Symmetry sectors of the t–J model on a tetrahedron

The bonds ⟨ij⟩ are 1–2, 1–3, 1–4, 2–3, 2–4, 3–4. N electrons, at most one to a site, hop with amplitude −t and interact by Σ J(Sᵢ·Sⱼ − nᵢnⱼ/4). Enclose the lowest eigenvalue E₀, and find its symmetry, for
  (a) N = 2; t = 1; J = 1
  (b) N = 2; t = 1; J = 6

(a) Label an empty site 0, and order the creation operators by site, ↑ before ↓. A symmetry relabels them, and reordering gives a sign. Take Sᶻ = 0, which every multiplet has. Split the 12 states by their signs under the site swap (1 2)(3 4), the site swap (1 3)(2 4) and ↑ ↔ ↓. In a sector, the amplitudes of a few configurations fix the rest, and each row below gives Hψ at one of them. Sector (+ + +) is empty.

Sector (+ + −), on ↑↓00, ↑0↓0, ↑00↓: [[−1, −2, −2], [−2, −1, −2], [−2, −2, −1]]. Its characteristic polynomial is x³ + 3x² − 9x + 5 = (x − 1)²(x + 5). The lowest root is −5.

Sector (+ − +), on ↑0↓0, ↑00↓: [[0, −2], [−2, 0]]. Each diagonal entry, less the sizes of the rest of its row, gives the start of a Gershgorin disc: −2, −2. So no level is below −2.

Sector (+ − −), on ↑↓00: one level, −1.

Sector (− + +), on ↑↓00, ↑00↓: [[0, −2], [−2, 0]]. Gershgorin's discs start at −2, −2. So no level is below −2.

Sector (− + −), on ↑0↓0: one level, −1.

Sector (− − +), on ↑↓00, ↑0↓0: [[0, −2], [−2, 0]]. Gershgorin's discs start at −2, −2. So no level is below −2.

Sector (− − −), on ↑00↓: one level, −1.

So E₀ = −5, in sector (+ + −). Every level of the other sectors is at least 3.00 higher. Under ↑ ↔ ↓, total spin S has the sign (−1)^(N/2 − S), and only S = 0 and 1 occur. The spin is 0.

(b) Split the 12 states by their signs under the site swap (1 2)(3 4), the site swap (1 3)(2 4) and ↑ ↔ ↓. Sector (+ + +) is empty.

Sector (+ + −), on ↑↓00, ↑0↓0, ↑00↓: [[−6, −2, −2], [−2, −6, −2], [−2, −2, −6]]. Its polynomial is x³ + 18x² + 96x + 160 = (x + 4)²(x + 10). The lowest root is −10.

Sector (+ − +), on ↑0↓0, ↑00↓: [[0, −2], [−2, 0]]. Gershgorin's discs start at −2, −2. So no level is below −2.

Sector (+ − −), on ↑↓00: one level, −6.

Sector (− + +), on ↑↓00, ↑00↓: [[0, −2], [−2, 0]]. Gershgorin's discs start at −2, −2. So no level is below −2.

Sector (− + −), on ↑0↓0: one level, −6.

Sector (− − +), on ↑↓00, ↑0↓0: [[0, −2], [−2, 0]]. Gershgorin's discs start at −2, −2. So no level is below −2.

Sector (− − −), on ↑00↓: one level, −6.

So E₀ = −10, in sector (+ + −). Every level of the other sectors is at least 4.00 higher. The spin is 0.